Barta and Temple with polynomials for a linear potential in a ball

(a) A particle in the unit ball, with ψ = 0 on the boundary, has H = −∇² + V with V = 4r (ħ²/2m = 1). E₀ is its lowest energy. Enclose E₀.
(b) As in (a), with V = 8r.
(c) As in (a), with V = 12r.

Bounds are rounded outwards (lower ones down, upper ones up), the second level without V is rounded down, and energy variances are rounded up. Gaps and percentages come from the rounded numbers as printed.

(a) The ground state has no node, so work among radial states. Here ∇²ψ = ψ″ + 2ψ′/r, with weight r².

If ψ > 0 inside, Barta's inequality gives E₀ ≥ inf U, where U = Hψ/ψ.

For ψ = (1 − r)(1 − 2r/9) = 1 − 11r/9 + 2r²/9, Hψ = 22/(9r) − 4/3 + 4r − 44r²/9 + 8r³/9, and
  r(1 − r)(9 − 2r)(U − 10) = 22 − 102r + 146r² − 64r³ + 8r⁴ = (r − 1/2)²[(1 − r)(48 − 8r) + 40] ≥ 0
so E₀ ≥ 10.

For ψ = (1 − r)(1 + r − r²) = 1 − 2r² + r³, Hψ = 12 − 8r − 8r³ + 4r⁴, and
  (1 + r − r²)(U − 111/10) = 9/10 − 71r/10 + 151r²/10 − 4r³ = (r − 1/4)²(19/2 − 4r) + (18/5)(r − 7/24)² ≥ 0
so E₀ ≥ 111/10 = 11.1.

Without V the second level of this sector is 4π² > 39. As
  V = 4r ≥ 0
H's second level is E₁ ≥ 39 = ρ. If E₁ ≥ ρ, then (H − E₀)(H − ρ) ≥ 0, so a state of mean energy η < ρ and variance σ² gives Temple's bounds η − σ²/(ρ − η) ≤ E₀ ≤ η.

For ψ = 1 − 2r² + r³, (H − 12)ψ = −8r + 24r² − 20r³ + 4r⁴. Averaging over the normalized measure, ⟨rⁿ⟩ = 3/(n + 3). Then
  ‖ψ‖² = ⟨1 − 4r² + 2r³ + 4r⁴ − 4r⁵ + r⁶⟩ = 1 − 12/5 + 1 + 12/7 − 3/2 + 1/3 = 31/210
  (ψ, (H − 12)ψ) = ⟨−8r + 24r² − 4r³ − 52r⁴ + 64r⁵ − 28r⁶ + 4r⁷⟩ = −6 + 72/5 − 2 − 156/7 + 24 − 28/3 + 6/5 = −2/105
  ‖(H − 12)ψ‖² = ⟨64r² − 384r³ + 896r⁴ − 1024r⁵ + 592r⁶ − 160r⁷ + 16r⁸⟩ = 192/5 − 192 + 384 − 384 + 592/3 − 48 + 48/11 = 16/165
so η = 12 + (−2/105)/(31/210) = 368/31 and σ² = (16/165)/(31/210) − (4/31)² < 0.641. Thus E₀ ≥ 368/31 − 0.641/(39 − 368/31) > 11.8473.

So 11.8473 ≤ E₀ ≤ 11.8710, a gap of 0.24% of the kinetic energy (9.89). Numerically (uncertified) E₀ ≈ 11.85205. On the same scale the lower bounds 10.0000, 11.1000 and 11.8473 miss it by 19%, 7.6% and 0.048%, and the upper by 0.19%.

(b) For ψ = (1 − r)(1 − 2r/5) = 1 − 7r/5 + 2r²/5, Hψ = 14/(5r) − 12/5 + 8r − 56r²/5 + 16r³/5, and
  r(1 − r)(5 − 2r)(U − 12) = 14 − 72r + 124r² − 80r³ + 16r⁴ = (r − 1/2)²[(1 − r)(48 − 16r) + 8] ≥ 0
so E₀ ≥ 12.

For ψ = (1 − r)(1 − r²/3) = 1 − r − r²/3 + r³/3, Hψ = 2/r + 2 + 4r − 8r² − 8r³/3 + 8r⁴/3, and
  r(3 − r²)(U − 63/5) = 6 − 129r/5 + 24r² + 63r³/5 − 8r⁴ = (r − 1/2)²[(1 − r)(17/5 + 8r) + 2287/280] + (5329/280)(r − 59/146)² ≥ 0
so E₀ ≥ 63/5 = 12.6.

As
  V = 8r ≥ 0
H's second level is E₁ ≥ 39 = ρ.

For ψ = 1 − 2r² + r³, (H − 14)ψ = −2 − 4r + 28r² − 30r³ + 8r⁴. Averaging over the normalized measure, ⟨rⁿ⟩ = 3/(n + 3). Then
  ‖ψ‖² = ⟨1 − 4r² + 2r³ + 4r⁴ − 4r⁵ + r⁶⟩ = 1 − 12/5 + 1 + 12/7 − 3/2 + 1/3 = 31/210
  (ψ, (H − 14)ψ) = ⟨−2 − 4r + 32r² − 24r³ − 52r⁴ + 88r⁵ − 46r⁶ + 8r⁷⟩ = −2 − 3 + 96/5 − 12 − 156/7 + 33 − 46/3 + 12/5 = −2/105
  ‖(H − 14)ψ‖² = ⟨4 + 16r − 96r² − 104r³ + 992r⁴ − 1744r⁵ + 1348r⁶ − 480r⁷ + 64r⁸⟩ = 4 + 12 − 288/5 − 52 + 2976/7 − 654 + 1348/3 − 144 + 192/11 = 382/1155
so η = 14 + (−2/105)/(31/210) = 430/31 and σ² = (382/1155)/(31/210) − (4/31)² < 2.23. Thus E₀ ≥ 430/31 − 2.23/(39 − 430/31) > 13.782.

So 13.782 ≤ E₀ ≤ 13.871, a gap of 0.90% of the kinetic energy (9.94). Numerically (uncertified) E₀ ≈ 13.7995. On the same scale the lower bounds 12.000, 12.600 and 13.782 miss it by 18%, 12% and 0.18%, and the upper by 0.72%.

(c) For ψ = (1 − r)(1 − r/2) = 1 − 3r/2 + r²/2, Hψ = 3/r − 3 + 12r − 18r² + 6r³, and
  r(2 − r)(U − 111/8) = 6 − 111r/4 + 303r²/8 − 12r³ = (r − 1/2)²(45/2 − 12r) + (27/8)(r − 1/3)² ≥ 0
so E₀ ≥ 111/8 = 13.875.

As
  V = 12r ≥ 0
H's second level is E₁ ≥ 39 = ρ.

For ψ = 1 − r/4 − 7r²/4 + r³, (H − 16)ψ = 1/(2r) − 11/2 + 4r + 25r² − 37r³ + 12r⁴. Averaging over the normalized measure, ⟨rⁿ⟩ = 3/(n + 3). Then
  ‖ψ‖² = ⟨1 − r/2 − 55r²/16 + 23r³/8 + 41r⁴/16 − 7r⁵/2 + r⁶⟩ = 1 − 3/8 − 33/16 + 23/16 + 123/112 − 21/16 + 1/3 = 5/42
  (ψ, (H − 16)ψ) = ⟨1/(2r) − 45/8 + 9r/2 + 273r²/8 − 223r³/4 − 37r⁴/2 + 347r⁵/4 − 58r⁶ + 12r⁷⟩ = 3/4 − 45/8 + 27/8 + 819/40 − 223/8 − 111/14 + 1041/32 − 58/3 + 18/5 = −103/3360
  ‖(H − 16)ψ‖² = ⟨1/(4r²) − 11/(2r) + 137/4 − 19r − 296r² + 619r³ + 197r⁴ − 1754r⁵ + 1969r⁶ − 888r⁷ + 144r⁸⟩ = 3/4 − 33/4 + 137/4 − 57/4 − 888/5 + 619/2 + 591/7 − 2631/4 + 1969/3 − 1332/5 + 432/11 = 263/924
so η = 16 + (−103/3360)/(5/42) = 6297/400 and σ² = (263/924)/(5/42) − (103/400)² < 2.33. Thus E₀ ≥ 6297/400 − 2.33/(39 − 6297/400) > 15.642.

So 15.642 ≤ E₀ ≤ 15.743, a gap of 1.0% of the kinetic energy (10.0). Numerically (uncertified) E₀ ≈ 15.7121. On the same scale the lower bounds 13.875 and 15.642 miss it by 18% and 0.70%, and the upper by 0.31%.